Electron capture from hydrogen (n = 1) into Mn²⁴⁺ (n = 14)

An electron in ℝ³ has H = −½Δ − 25/r_A − 1/r_B in atomic units, with A and B fixed R apart. In ξ = (r_A+r_B)/R and η = (r_B−r_A)/R, the level 14rσ of MnH²⁵⁺ has axial angular momentum m = 0, no node in ξ and 13 nodes in η, and 15tσ has one more in η (the names are those of the united atom). How close do their energies E come for 19 ≤ R ≤ 25?

Bounds are rounded outwards (lower ones down, upper ones up). Percentages and the tables' bounds on the gap come from the printed numbers.

A's n = 14 parabolic state with n₁ = 0, n₂ = 13 has E ≈ −1.594 − 1/R − 273/(25R²) − 128.4/R³, and B's n = 1 state with n₂ = 0 has E ≈ −1/2 − 25/R. To order 1/R these uncertified curves meet at 24/(429/392) = 21.9, and with all their terms at 21.2. Their combinations have 13 + 0 = 13 or 14 nodes in η.

With E = −2p²/R², 2r_Ar_B(H−E) is the sum of X = −∂(ξ²−1)∂ + p²(ξ²−1) − 26Rξ on ξ > 1 and Y = −∂(1−η²)∂ + p²(1−η²) − 24Rη on |η| < 1. Both levels use X's lowest eigenvalue α, with Y's 14th or 15th β. Those never coincide, so 14rσ and 15tσ can't cross. As α + β grows with p and vanishes at a level, the level is above a trial energy exactly when α + β > 0 there. On Laguerre and Legendre series, X and Y are diagonal plus a sum of squares. Dropping the squares beyond a cut gives exact floors under α and β, and zeroing the coefficients beyond it gives ceilings.
At R = 21 and p = 19.35, 14rσ has α ≤ −523.7 and β ≤ 522.6, so α + β ≤ −1.1, and 15tσ has α ≥ −523.8 and β ≥ 524.0, so α + β ≥ 0.2. In Y, 374.4(1−η²) − 504.0η crests at η = −0.67 with the value 544.0, 21.4 above 14rσ's β ≈ 522.6, so the electron has to tunnel from B to A.

At 21, cuts at N Laguerre and L Legendre terms give:
N | L | 14rσ | 15tσ | apart by at least | time
3 | 26 | [−4.55, −1.67] | [−3.58, −1.49] | overlap | 20 ms
3 | 29 | [−2.64, −1.69] | [−2.23, −1.60] | overlap | 20 ms
3 | 32 | [−1.82, −1.70] | [−1.79, −1.67] | overlap | 20 ms
4 | 35 | [−1.7117, −1.7069] | [−1.6957, −1.6924] | 0.0112 | 20 ms
4 | 38 | [−1.7083, −1.7078] | [−1.6938, −1.6931] | 0.014 | 30 ms
5 | 38 | [−1.7080, −1.7078] | [−1.6933, −1.6932] | 0.0145 | 20 ms

From 19 to 25 the two trade places. The last column has each one's probability (uncertified) of being on B's side of the crest in Y's potential.
R | 14rσ | 15tσ | gap ≤ | on B
19 | [−1.83, −1.82] | [−1.73, −1.72] | 0.11 | 0.92, 0.08
20 | [−1.763, −1.762] | [−1.713, −1.712] | 0.051 | 0.90, 0.09
20.7 | [−1.722, −1.721] | [−1.702, −1.701] | 0.021 | 0.73, 0.25
21 | [−1.70786, −1.70785] | [−1.69322, −1.69321] | 0.0147 | 0.36, 0.62
21.2 | [−1.703, −1.702] | [−1.685, −1.684] | 0.019 | 0.14, 0.84
22 | [−1.692, −1.691] | [−1.644, −1.643] | 0.049 | 0.01, 0.98
25 | [−1.67, −1.66] | [−1.51, −1.50] | 0.17 | <0.01, 0.99

A table says nothing between its rows, but the product RE falls as R grows, by the virial theorem. So on a stretch [x, y] the gap is at least (y × 15tσ's floor at y − x × 14rσ's ceiling at x)/y. For instance,
on [23, 25], (23×1.68 − 25×1.51)/25 ≥ 0.0356;
on [22.03, 23], (22.03×1.691 − 23×1.593)/23 ≥ 0.0266;
on [21.56, 22.03], (21.56×1.696 − 22.03×1.642)/22.03 ≥ 0.0178;
on [21.08, 21.18], (21.08×1.7053 − 21.18×1.6857)/21.18 ≥ 0.0115;
on [21, 21.08], (21×1.7078 − 21.08×1.6901)/21.08 ≥ 0.0112;
on [20.922, 21], (20.922×1.7107 − 21×1.6933)/21 ≥ 0.0110;
on [20.829, 20.922], (20.829×1.7147 − 20.922×1.6959)/20.922 ≥ 0.0111;
on [19.82, 20.43], (19.82×1.774 − 20.43×1.707)/20.43 ≥ 0.0140;
on [19, 19.82], (19×1.829 − 19.82×1.716)/19.82 ≥ 0.0373.
13 stretches prove a gap of at least 0.0100, 24 stretches (0.7 s) prove 0.0135, and 50 stretches (1.4 s) prove 0.0144. So the least gap is in [0.0144, 0.0147], which fixes it to 2.1%; its top end is 2.9% of hydrogen's n = 1 binding energy.

The slopes of the two series differ by 24/R² − 21.8/R³ − 385/R⁴ = 0.0501 at R = 21.0. With that, Landau–Zener theory (no bound) gives even odds of capture in one passage at the radial speed π(0.0147)²/(2 ln 2 × 0.0501) = 0.0098.